Bounding an observable with 2-RDM conditions: 7 electrons in 6 orbitals of NC···H···OOH with H1 1.29 Å from C and 1.19 Å from O4

The reacting complex NC···H···OOH, with H1 1.29 Å from C and 1.19 Å from O4, in a straight line. Bond lengths in Å: C–N 1.14. We keep 7 electrons in 6 localized ROHF/6-31G orbitals of the doublet, and freeze the other 24. Filled in the mean field: 1 = s(O4), 2 = σ(H1–C), 3 = π(C–N). Half filled: 4 = p(O4). Empty: 5 = π*(C–N), 6 = σ*(H1–C).

H = Σ h_pq E_pq + ½ Σ (pq|rs)(E_pq E_rs − δ_qr E_ps), where E_pq = a_p†a_q + b_p†b_q, and a and b annihilate up and down electrons. Our bounds are for this finite model, defined by these rounded integrals, with h_pq = h_qp, (pq|rs) = (qp|rs) = (rs|pq) and all others zero. Repulsion integrals under 2 were replaced by their mean field. All energies are in millihartree.
h11 = −3778, h22 = −2914, h33 = −2221, h44 = −2982, h55 = −1930, h66 = −2307, h12 = −108, h16 = 104, h26 = −42, h34 = −32, h35 = −266, h45 = 16
(11|11) = 841, (11|22) = 306, (11|33) = 180, (11|44) = 750, (11|55) = 193, (11|66) = 473, (22|22) = 644, (22|33) = 382, (22|44) = 272, (22|55) = 432, (22|66) = 581, (33|33) = 516, (33|44) = 168, (33|55) = 524, (33|66) = 316, (44|44) = 776, (44|55) = 179, (44|66) = 412, (55|55) = 557, (55|66) = 355, (66|66) = 683
(12|12) = 5, (14|14) = 140, (16|16) = 48, (23|23) = 25, (25|25) = 45, (26|26) = 130, (35|35) = 158, (36|36) = 9, (46|46) = 11, (56|56) = 16
(11|12) = 9, (11|16) = −114, (11|26) = 85, (11|34) = 15, (11|35) = 36, (11|45) = −12, (22|12) = −10, (22|16) = 39, (22|26) = −52, (22|35) = 119, (33|12) = −14, (33|16) = 19, (33|26) = −77, (33|34) = −11, (33|35) = −41, (33|45) = 4, (44|12) = 7, (44|16) = −98, (44|26) = 70, (44|34) = 16, (44|35) = 31, (44|45) = −13, (55|12) = −16, (55|16) = 23, (55|26) = −92, (55|34) = −11, (55|35) = −24, (55|45) = 4, (66|12) = 9, (66|16) = 15, (66|26) = 64, (66|34) = 4, (66|35) = 94, (66|45) = −3
(12|16) = 4, (12|26) = 21, (12|35) = −5, (13|14) = 4, (13|23) = −2, (13|25) = −3, (13|56) = 2, (14|15) = −3, (14|23) = 4, (14|25) = 5, (14|46) = −28, (15|23) = −3, (15|25) = −4, (15|36) = 2, (15|56) = 3, (16|26) = −4, (16|34) = −3, (16|35) = 8, (16|45) = 2, (23|25) = 32, (23|36) = −13, (23|56) = −18, (24|46) = 2, (25|36) = −17, (25|56) = −24, (26|34) = 5, (26|35) = −33, (34|35) = 4, (35|45) = −5, (36|56) = 11

We want two-sided bounds on A = n3, the number of electrons in π(C–N), in the lowest doublet. Which conditions matter for it? The variational 2-RDM (two-electron reduced density matrix) lower bound, or bootstrap, is a semidefinite program. Its unknowns are the one- and two-body moments (expectation values), and it minimizes ⟨H⟩ under conditions that the true state meets. The moments that it finds, the minimizer, need not be those of any state. They can be taken real, and averaged over spin rotations and the changes of orbitals' signs that leave H unchanged. For an open shell, averaging over rotations makes the program smaller but the bound weaker. We start with the sum rules ⟨N⟩ = 7, ⟨E_pq N⟩ = 7⟨E_pq⟩ and ⟨S²⟩ = ¾, and with ⟨O†O⟩ ≥ 0 for every O that removes two electrons (the P condition), adds two (Q) or moves one (G). To bound A, we minimize ⟨A⟩ or ⟨−A⟩ instead, with the ceiling ⟨H⟩ ≤ −13197.44, which is just above the energy of the trial state. At each step we try further conditions, going on to larger ones, up to a limit, if none gains much. We shortlist them by their results, and from that list keep the cheapest that narrows the range at least three quarters as much as the best. Tables also give the gain in the energy bound.

For orbital 1, say, α1 = a1†a1, β1 = b1†b1, α1′ = 1 − α1, n1 = E11, m1 = 2 − n1, q1 = n1 − 1, S1 is its spin, and s1 and d1 project on single and double occupation. A configuration lists the number of electrons in each orbital. We compare with a trial state, here the lowest doublet eigenvector, at −13197.445. Its main configurations, with their weights rounded down, are 222100 96.0%, 220120 3.0%, 202102 0.47%, 211111 0.18%, 202120 0.06%, 122101 0.04%. Numbers are computed in floating point unless they are called proved. Proved bounds are rounded outwards. Unproved energies and gains can be off by 1 in their last digit, as we round them so that they add up. Working uses the printed numbers, an expectation value given without working uses the unrounded moments, and a 0 may be a small number rounded.

The trial state has ⟨A⟩ = 1.9367. Adding λA to H, made Hermitian, would change its energy by λ⟨A⟩ − ½χλ² to second order, with χ = 0.266 per hartree. So actual states with a small extra energy g can shift ⟨A⟩ by about √(2χg). P, Q and G bound the energy by −13202.086, which is g = 4.646 below the ceiling, and that suggests a range of ±0.0497. Diagonalizing H + λA for all λ shows that actual doublet states within that g shift it by −0.0592 and +0.0400 at most.

Step 1. The range is 1.8719 to 1.9744, a width of 0.1025. We always look at the end that is further from the trial state's value. Here that is the lower end, the minimizer of ⟨A⟩. We show a few of the moments, rounded, in units of 10⁻⁴. We mostly pick ones that differ a lot from the trial state's, or that A or a test below depends on.
moment | meaning | trial state | minimizer
m3 | holes in π(C–N) | 633 | 1281
n3 | electrons in π(C–N) | 19367 | 18719
n5 | electrons in π*(C–N) | 645 | 1215
q4 | excess electrons in p(O4) | 2 | 100
m3n5 | holes in π(C–N) times electrons in π*(C–N) | 1242 | 2392
E53² | a pair from π(C–N) to π*(C–N) | −3434 | −4659
E43n4 | an electron from π(C–N) to p(O4), times electrons in p(O4) | 75 | 429
Against the trial state, the minimizer changes the terms of H that move no electrons by +32.10. Among the others, it saves most on moving a pair from π(C–N) to π*(C–N) (−19.35).

In the first two steps we search separately for broken equations ⟨[H, E_pq]⟩ = 0, and may reserve a numbered test for one of them, even if other kinds of test promise more. To find the other numbered tests, we scan thousands of simple inequalities at the minimizer, and pick a few that it breaks, favouring short ones with a large estimated gain.

(1) An eigenstate's energy doesn't change to first order when p(O4) is rotated into π(C–N), so ⟨[H, E34]⟩ = 0. We write out the commutator's largest terms, with the moments as plain numbers, and add the others last.
⟨[H, E34]⟩ = ⟨−608 E43n4 + 17 − 16 s4 + 304 E43 − 147 E62E43 + 117 E61E43 + 5 E53² + …⟩ = −608(0.0429) + 17 − 16(0.99) + 304(0.0441) − 147(−0.0308) + 117(0.0236) + 5(−0.4659) + 0.87 ≈ −5.69, which is impossible.

(2) X = α4 + β4 + α6 − 1 takes integer values, so X(X − 1) ≥ 0.
⟨½X(X − 1)⟩ = ⟨1 − α4 − β4 − α6 + α4β4 + α4α6 + β4α6⟩ = 10000 − 5050 − 5050 − 93 + 100 + 30 + 27 = −36, which is impossible. The trial state gives 0.7.

(3) An orbital that is empty or doubly occupied acts as a spin ½ (Anderson's pseudospin), which adding a pair flips. W = ¼[(n2 − 1)(n4 − 1) + (E24² + E42²)] is a product of the pseudospins of σ(H1–C) and p(O4). It is ¼ or −¾ if neither is singly occupied, and otherwise 0. So W ≤ ¼(1 − s4).
⟨¼(1 − s4) − W⟩ = ⟨¼ − ¼ q4 − ¼ s4 + ¼ m2q4 − ½ E42²⟩ = 2500 − ¼(100) − ¼(9900) + ¼(−80) − ½(0) = −20, which is impossible. The trial state gives 0.5.

Erdahl's T1 condition is ⟨O†O + OO†⟩ ≥ 0 for any sum O of products of three annihilators. The three-body terms cancel. T2 is like T1, but for products of a creator followed by two annihilators. T2′ extends T2 by letting each of its two squares add its own single annihilators, on any of the same orbitals, to O. Braces limit O to some orbitals. Three sets in braces give the orbitals for each of O's three factors. We can ask that a few orbitals have a positive reduced density matrix, with only the electron numbers and spins that the other orbitals can complete. Its higher moments are new unknowns, shared with any other condition on those orbitals. A triangle inequality says that the probabilities of an occupation pattern on three spin orbitals and of its opposite have a nonnegative sum. The Brillouin conditions are ⟨[H, E_pq]⟩ = 0, which holds in any eigenstate.
A condition's cost is its number of Lagrange multipliers: one for an equation or inequality, and r(r + 1)/2 for each spin block with r rows, which makes 2034 for P, Q and G.
To search for good orbitals for a type of condition, we estimate the gains of many choices for the end that we look at, solve with up to three of the most promising, and list the best for that end. Other candidates may just take the orbitals of a numbered test. In all we solve with 18 conditions, and list 10.
condition | cost | energy gain | least ⟨A⟩ | greatest ⟨A⟩ | width
(1) alone | 1 | 0.000 | 1.8722 | 1.9743 | 0.1021
(2) alone | 1 | 0.287 | 1.8749 | 1.9733 | 0.0984
density matrix of {4,6} | 15 | 0.313 | 1.8751 | 1.9733 | 0.0982
density matrix of {2,4} | 15 | 0.207 | 1.8742 | 1.9736 | 0.0994
Brillouin conditions | 15 | 0.000 | 1.8722 | 1.9743 | 0.1021
T2 on {2,4} | 39 | 0.206 | 1.8742 | 1.9736 | 0.0994
T2′ on {2,4} | 81 | 0.206 | 1.8742 | 1.9736 | 0.0994
density matrix of {3,5,6} | 104 | 1.140 | 1.8808 | 1.9701 | 0.0893
T1 on {2,3}{2,5,6}{3,5,6} | 181 | 1.721 | 1.8878 | 1.9685 | 0.0807
all triangle inequalities | 440 | 0.984 | 1.8805 | 1.9707 | 0.0902
The Brillouin conditions close 0% of the energy gap, and under 1% of the range. We keep T1 on {2,3}{2,5,6}{3,5,6}.

Step 2. We look at the lower end, the minimizer of ⟨A⟩.
moment | meaning | trial state | minimizer
d6 | σ*(H1–C) doubly occupied | 52 | 63
m3 | holes in π(C–N) | 633 | 1122
n3 | electrons in π(C–N) | 19367 | 18878
n5 | electrons in π*(C–N) | 645 | 1117
E53² | a pair from π(C–N) to π*(C–N) | −3434 | −4442

(4) The spin of σ*(H1–C) can't pair fully with σ(H1–C) and π*(C–N) at once. They have spin j ≤ 1, and its product with a spin ½ is at least −(j + 1)/2. So S6·(S2 + S5) ≥ −s6.
⟨s6 + S2·S6 + S5·S6⟩ = 18 + (−4) + (−19) = −5, which is impossible. The trial state gives 9.5.

(5) The spin of π*(C–N) can couple to σ*(H1–C) only while that holds one electron, and S5·S6 is −¾ in a singlet and ¼ in a triplet. So S5·S6 ≥ −¾ s6.
⟨¾ s6 + S5·S6⟩ = ¾(18) + (−19) = −5.5, which is impossible. The trial state gives 6.1.

Doublet or quartet limits O to that spin.
We solve with 22 conditions, and list 10. From a long list like this one we also drop some at random, but never the best of all for that end.
condition | cost | energy gain | least ⟨A⟩ | greatest ⟨A⟩ | width
density matrix of {5,6} | 15 | 0.064 | 1.8885 | 1.9683 | 0.0798
Brillouin conditions | 15 | 0.052 | 1.8883 | 1.9681 | 0.0798
(5) for every choice of orbitals | 30 | 0.064 | 1.8886 | 1.9683 | 0.0797
(4) for every choice of orbitals | 60 | 0.065 | 1.8883 | 1.9682 | 0.0799
density matrix of {2,5,6} | 104 | 0.250 | 1.8904 | 1.9675 | 0.0771
density matrix of {1,2,6} | 104 | 0.651 | 1.8939 | 1.9650 | 0.0711
T1 on {1,2,5,6} | 220 | 0.662 | 1.8937 | 1.9649 | 0.0712
T1 on {5,6}{1,2,6}{2,3,6} | 345 | 0.501 | 1.8933 | 1.9662 | 0.0729
T1 on {1,3,6}{2,5,6}{1,2,3,5} | 721 | 1.127 | 1.8990 | 1.9625 | 0.0635
quartet T2 on {2,3,5,6}†{1,3,5,6}{2,3,5,6} | 820 | 0.707 | 1.8953 | 1.9651 | 0.0698
We keep T1 on {1,3,6}{2,5,6}{1,2,3,5}.

Step 3. We look at the lower end, the minimizer of ⟨A⟩.
moment | meaning | trial state | minimizer
d6 | σ*(H1–C) doubly occupied | 52 | 60
m3 | holes in π(C–N) | 633 | 1010
n3 | electrons in π(C–N) | 19367 | 18990
S4·S6 | spin correlation of p(O4) and σ*(H1–C) | −2 | 15
E53² | a pair from π(C–N) to π*(C–N) | −3434 | −4222

(6) W = 3 S5·S6 − S4·S6 vanishes unless σ*(H1–C) has an unpaired electron. If only orbital 5 has one too, W ≥ −9/4, and if only 4 has, W ≥ −¼. If both have, W is ½ in the quartet and −½ ± ½√13 in the doublets. So, rounding down, W ≥ −(19/8) s6.
⟨(19/8) s6 + 3 S5·S6 − S4·S6⟩ = (19/8)(21) + 3(−22) − 15 ≈ −31, which is impossible. The trial state gives 23.4.

(7) The spin of p(O4) can couple to σ*(H1–C) only while that holds one electron. So S4·S6 ≤ ¼ s6.
⟨¼ s6 − S4·S6⟩ = ¼(21) − 15 = −9.75, which is impossible. The trial state gives 8.3.

We solve with 28 conditions, and list 10.
condition | cost | energy gain | least ⟨A⟩ | greatest ⟨A⟩ | width
(6) alone | 1 | 0.048 | 1.8997 | 1.9622 | 0.0625
(7) alone | 1 | 0.020 | 1.8992 | 1.9623 | 0.0631
Brillouin conditions | 15 | 0.012 | 1.8990 | 1.9623 | 0.0633
density matrix of {4,6} | 15 | 0.026 | 1.8992 | 1.9623 | 0.0631
density matrix of {4,5,6} | 104 | 0.111 | 1.9005 | 1.9618 | 0.0613
density matrix of {1,4,5,6} | 846 | 0.749 | 1.9088 | 1.9570 | 0.0482
T1 on {2,3,4,5,6} | 875 | 0.282 | 1.9034 | 1.9611 | 0.0577
T1 on {2,5}{1,2,3,6}{1,3,4,5,6} | 1264 | 0.371 | 1.9043 | 1.9603 | 0.0560
all of T1 | 2695 | 0.604 | 1.9075 | 1.9585 | 0.0510
quartet T2 on {1,2,3,5,6}†{1,3,4,5,6}{2,3,4,5,6} | 2850 | 0.537 | 1.9065 | 1.9590 | 0.0525
We keep the density matrix of {1,4,5,6}.

Step 4. We look at the lower end, the minimizer of ⟨A⟩.
moment | meaning | trial state | minimizer
m3 | holes in π(C–N) | 633 | 912
n3 | electrons in π(C–N) | 19367 | 19088
m3n5 | holes in π(C–N) times electrons in π*(C–N) | 1242 | 1775
S2·S4 | spin correlation of σ(H1–C) and p(O4) | −1 | 22
E53² | a pair from π(C–N) to π*(C–N) | −3434 | −4057

(8) The spin of p(O4) can couple to σ(H1–C) only while that holds one electron. So S2·S4 ≤ ¼ s2.
⟨¼ s2 − S2·S4⟩ = ¼(27) − 22 = −15.25, which is impossible. The trial state gives 6.7.

(9) This tests the amplitude for moving an electron from π(C–N) to p(O4) with the T2 operators u = b3†a3a5, v = b4†a3a5 and w = b5†a3a5, writing (u,v) for ⟨u†v + vu†⟩.
(u,u) = ⟨α3β3′α5 + α3′β3α5′⟩ = ⟨α3′ − α3′β3′ − α3′α5 + β3′α5⟩ = 456 − 438 − 445 + 443 = 16
(v,v) = ⟨α3β4′α5 + α3′β4α5′⟩ = ⟨α5 + α3′β4 − α3′α5 − β4α5⟩ = 458 + 229 − 445 − 232 = 10
(w,w) = ⟨α3α5β5′ + α3′α5′β5⟩ = ⟨α5 − α3′α5 + α3′β5 − α5β5⟩ = 458 − 445 + 443 − 441 = 15
(u,v) = ⟨b4†b3α3′ − b4†b3α5⟩ = 1 − 30 = −29
(u,w) = ⟨b5†b3α3′ − b5†b3α5⟩ = −12 − (−10) = −2
(v,w) = ⟨b5†b4α3′ − b5†b4α5⟩ = 28 − 16 = 12
For O = 2u + 2v − w, (O,O) = 4(16) + 4(10) + 15 + 8(−29) − 4(−2) − 4(12) = −153, which is impossible. The trial state gives 78.

We solve with 31 conditions, and list 10.
condition | cost | energy gain | least ⟨A⟩ | greatest ⟨A⟩ | width
(9) with any coefficients | 6 | 0.019 | 1.9092 | 1.9569 | 0.0477
density matrix of {2,4} | 15 | 0.002 | 1.9088 | 1.9570 | 0.0482
Brillouin conditions | 15 | 0.046 | 1.9093 | 1.9565 | 0.0472
(8) for every choice of orbitals | 30 | 0.002 | 1.9088 | 1.9570 | 0.0482
(9) for every choice of orbitals | 120 | 0.019 | 1.9092 | 1.9569 | 0.0477
T1 on {2,3,4,5,6} | 875 | 0.238 | 1.9132 | 1.9551 | 0.0419
quartet T2 on {2,3,4,5,6} | 1275 | 0.226 | 1.9127 | 1.9551 | 0.0424
T2 on {3,4,5,6} | 2380 | 0.156 | 1.9116 | 1.9558 | 0.0442
all of T1 | 2695 | 0.428 | 1.9162 | 1.9529 | 0.0367
T2′ on {2,3,4,5,6}†{2,3}{2,3,4,5,6} | 4725 | 0.262 | 1.9136 | 1.9549 | 0.0413
We keep all of T1.

For comparison, we add whole conditions to P, Q and G in place of ours.
condition | cost | energy gap | width | width with the Brillouin conditions too
all of T1 | 2695 | 1.189 | 0.0510 | 0.0509
all of T2′ | 30201 | 0.038 | 0.0096 | 0.0095

For the member of the multiplet with Sz = S, which S₊ annihilates, instead of the average over rotations, P, Q and G alone would cost 5772 and leave an energy gap of 2.754.

For the conditions that we kept, the Lagrange multipliers write A and −A as constants plus terms with nonnegative expectation values (sum-of-squares certificates, too long to print). Rounding them and the trial state, checking in exact arithmetic and rounding the result outwards proves 1.9162 ≤ ⟨A⟩ ≤ 1.9529.